Certified correlations of a spin-(½, ½, 1, ½) Heisenberg strip with four sites, one triangle and one square per cell

Each cell n ∈ ℤ has spins aₙ, bₙ, cₙ and dₙ of lengths ½, ½, 1 and ½ (ħ = 1), and

H = Σₙ [aₙ·bₙ + aₙ·cₙ + aₙ·dₙ + dₙ·aₙ₊₁ + bₙ·cₙ + cₙ·aₙ₊₁].

Bound the mean of O = aₙ·cₙ, averaged over n, in every ground state, and then other correlations.

Bounds, including those on probabilities, are rounded outwards (lower ones down, upper ones up). Widths and probabilities come from the printed bounds.

The spectrum of O runs from −1 to 0.5. A matrix-product state of bond dimension χ = 48 has energy at most U = −2.6206 per cell. A ground state of H is a trial state for H + tΣₙO, so if that operator's energy is at least L(t), then t⟨O⟩ ≥ L(t) − U.

For t = 1, that operator is the sum of the translates of

K = a₂·b₂ + 2 a₂·c₂ + a₂·d₂ + d₁·a₂ + b₂·c₂ + c₁·a₂.

The lowest sectors of K begin at −2.75 for total spin 0, −3.006 for 1 and −3.3893 for 2. The lowest is a root of 256λ⁴ + 1024λ³ − 160λ² − 2496λ − 535. So ⟨O⟩ ≥ (−3.390 + 2.6206)/1 ≥ −0.770.

For t = −0.5, take

K = a₂·b₂ + 0.5 a₂·c₂ + a₂·d₂ + d₁·a₂ + 0.53 b₁·c₁ + 0.47 b₂·c₂ + c₁·a₂.

The lowest sectors of K begin at −2.394 for total spin ½, −2.525 for 3/2 and −2.186 for 5/2. So ⟨O⟩ ≤ (−2.525 + 2.6206)/(−0.5) ≤ −0.191.

Averaged over translations, any state's density matrix on the consecutive sites d₁, a₂, b₂, c₂, d₂, a₃, b₃, c₃, d₃, a₄ (written d₁…a₄) has equal marginals on its first and last six spins. Minimizing the energy over all such matrices, at round values of t picked with hindsight from the optimization below, gives:

t | L(t) | ⟨O⟩
−1 | −2.399 | ≤ −0.221
−0.5 | −2.456 | ≤ −0.329
−0.2 | −2.5555 | ≤ −0.325
0.2 | −2.7512 | ≥ −0.653
0.5 | −2.936 | ≥ −0.631
1 | −3.295 | ≥ −0.675

With t optimized for each side, and shown rounded, the interval closes as follows. Each row rests on separate certificates, which are not printed. At infinite t, H drops out, which leaves a bound on O alone, such as an end of its spectrum. Widths are fractions of the operator's spectral range.

best cluster tried of each length, by L(0) | L(0) | best t (lower, upper) | ⟨O⟩ | width | time
a₁…a₂ | −3.198 | ∞, −1.387 | −1 to 0.175 | 78% | 0.05 s
c₁…d₂ | −2.708 | 0.82, −0.6067 | −0.739 to −0.226 | 34% | 0.09 s
b₁…d₂ | −2.671 | 0.58, −0.452 | −0.705 to −0.262 | 30% | 0.1 s
b₁…a₃ | −2.666 | 0.56, −0.419 | −0.697 to −0.319 | 25% | 0.3 s
d₁…d₃ | −2.648 | 0.393, −0.332 | −0.648 to −0.330 | 21% | 0.6 s
d₁…a₄ | −2.646 | 0.386, −0.3252 | −0.626 to −0.345 | 19% | 3 s

Without any U, d₁…a₄ allows −1 to 0.5; with U = −1.74999 (χ = 1), −1 to 0.446; with U = −2.455 (χ = 2), −0.831 to −0.063; with U = −2.607 (χ = 4), −0.657 to −0.307.

The same method bounds other means. The last two columns, from the density matrix that gives L(0) and from the trial state, are uncertified.

operator | spectral range | proved on d₁…a₄ | width | at L(0) | trial state
aₙ·bₙ | 1 | 0.074 to 0.208 | 13% | 0.152 | 0.144
aₙ·cₙ | 1.5 | −0.626 to −0.345 | 19% | −0.491 | −0.479
aₙ·dₙ | 1 | −0.451 to −0.257 | 19% | −0.358 | −0.348
dₙ·aₙ₊₁ | 1 | −0.444 to −0.253 | 19% | −0.350 | −0.347
bₙ·cₙ | 1.5 | −1 to −0.899 | 6.7% | −0.973 | −0.973
cₙ·aₙ₊₁ | 1.5 | −0.740 to −0.500 | 16% | −0.625 | −0.618
cₙ·dₙ | 1.5 | 0.290 to 0.469 | 12% | 0.397 | 0.402
bₙ·dₙ | 1 | −0.275 to −0.049 | 23% | −0.159 | −0.159
dₙ·bₙ₊₁ | 1 | −0.242 to 0.001 | 24% | −0.118 | −0.102

These averages over n have consequences, such as the following. The term aₙ·bₙ has a positive mean energy, at least 0.074. The spins aₙ and cₙ add up to ½ with mean probability 56.3 to 75.1%. The spins aₙ and dₙ are entangled for at least some n, as −0.257 < −0.25, the limit for separable states, and form a singlet with mean probability 50.7 to 70.1%. The spins dₙ and aₙ₊₁ are entangled for at least some n, as −0.253 < −0.25, and form a singlet with mean probability 50.3 to 69.4%. The sign of ⟨dₙ·bₙ₊₁⟩ stays open.